The saturation field of the spin-2 Heisenberg J₁–J₂ chain with biquadratic and bicubic exchange

Each site n ∈ ℤ has a spin Sₙ of length 2 (ħ = 1), and

H = H₀ − h Sᶻ_total, with H₀ = Σₙ [Sₙ·Sₙ₊₁ + 0.75 Sₙ·Sₙ₊₂ − 0.2 (Sₙ·Sₙ₊₁)² − 0.15 (Sₙ·Sₙ₊₂)² + 0.02 (Sₙ·Sₙ₊₁)³].

Bracket h_sat, the least h at which the polarized state is a ground state.

Bounds, and their ratios to the one-magnon threshold h₁, are rounded outwards (lower ones down, upper ones up), but values after ≈ are rounded to the nearest. Those ratios and the excesses come from the printed numbers.

The polarized state has ⟨H₀⟩ = 4 + 0.75 × 4 − 0.2 × 16 − 0.15 × 16 + 0.02 × 64 = 2.68 per site. A magnon (one spin lowered by a step) of momentum k costs h + T(k), with T(k) = −2.68 + 2.08 cos k + 0.6 cos 2k.

With u = cos k, h + T = h + 1.2u² + 2.08u − 3.28. This is h at k = 0 and h − 4.16 at k = π. Over all k, the largest root in h occurs at cos k = −13/15. Below it a magnon lowers the energy, so h_sat ≥ h₁ = 1568/375 ≈ 4.18133.

N magnons that change H₀ by E prove h_sat ≥ −E/N. A site named twice is lowered twice. On Bloch sums of the magnon pairs S₁S₁, S₁S₂, S₁S₃ and S₁S₄ with momentum 0, H₀ changes by [[−13.28, 2.12√6, 1.2√6, 0], [2.12√6, −5.86, 2.08, 0.6], [1.2√6, 2.08, −6.56, 2.08], [0, 0.6, 2.08, −5.36]], with lowest level at most −16.2988, so h_sat ≥ 8.1494, above h₁. Each row below limits the span from the first magnon to the last, in sites, which cramps the larger N.

N | greatest span | states | momentum | mean span | h_sat ≥ | above h₁?
2 | 48 | 49 | 0 | 0.2 | 8.1495 | yes
3 | 24 | 325 | 0.86π | 0.5 | 9.5404 | yes
4 | 12 | 455 | 0 | 0.4 | 11.0551 | yes
5 | 8 | 494 | 0.74π | 3.7 | 9.6919 | yes
6 | 6 | 449 | 0 | 3.8 | 9.9496 | yes

The four magnons favour S₁S₁S₁S₁ (66%), S₁S₁S₁S₂ (9.8%) and S₁S₂S₂S₂ (9.8%), with the rest spread over other configurations.

From above, H is the sum of the translates of

K = (1/2) (S₁·S₂ + S₂·S₃) + (3/4) S₁·S₃ − (1/10) [(S₁·S₂)² + (S₂·S₃)²] − (3/20) (S₁·S₃)² + (1/100) [(S₁·S₂)³ + (S₂·S₃)³] − h[(1/3) (Sᶻ₁ + Sᶻ₂ + Sᶻ₃)],

whose polarized state lies below all its states with 1, 2, 3 and 4 magnons beyond h ≈ 4.680, 9.184, 11.265 and 12.262 respectively (no larger number needs more than the highest of these), so h_sat ≤ 12.262. Longer runs of sites, and added terms that cancel between translates, give these upper bounds:

cluster | equal shares | best terms added | excess over 11.0551 | time
S₁S₂S₃ | 12.262 | 12.19501 | 10% | 0.1 s
S₁…S₄ | 13.501 | 11.309 | 2.3% | 1 s

So 11.0551 ≤ h_sat ≤ 11.309, which is 2.6 to 2.8 times h₁. The lower bound comes from the row with N = 4 and greatest span 12, and the upper from the row S₁…S₄, by separate certificates that are not printed.

With coupling g on (Sₙ·Sₙ₊₁)³, and 2, 3 and 4 magnons kept within spans of only 32, 16 and 10 sites, which can understate or hide their binding:

g | h₁ | reached at | from 2 to 4 magnons | best upper bound on S₁S₂S₃
0.01 | 3.072 | cos k = −3/5 | 9.9850 (N = 4) | 11.0851
0.03 | 5.44 | k = π | 12.1503 (N = 4) | 13.3051
0.04 | 6.72 | k = π | 13.2659 (N = 4) | 14.4151
0.06 | 9.28 | k = π | 15.5435 (N = 4) | 16.6351
0.08 | 11.84 | k = π | 17.8650 (N = 4) | 18.8551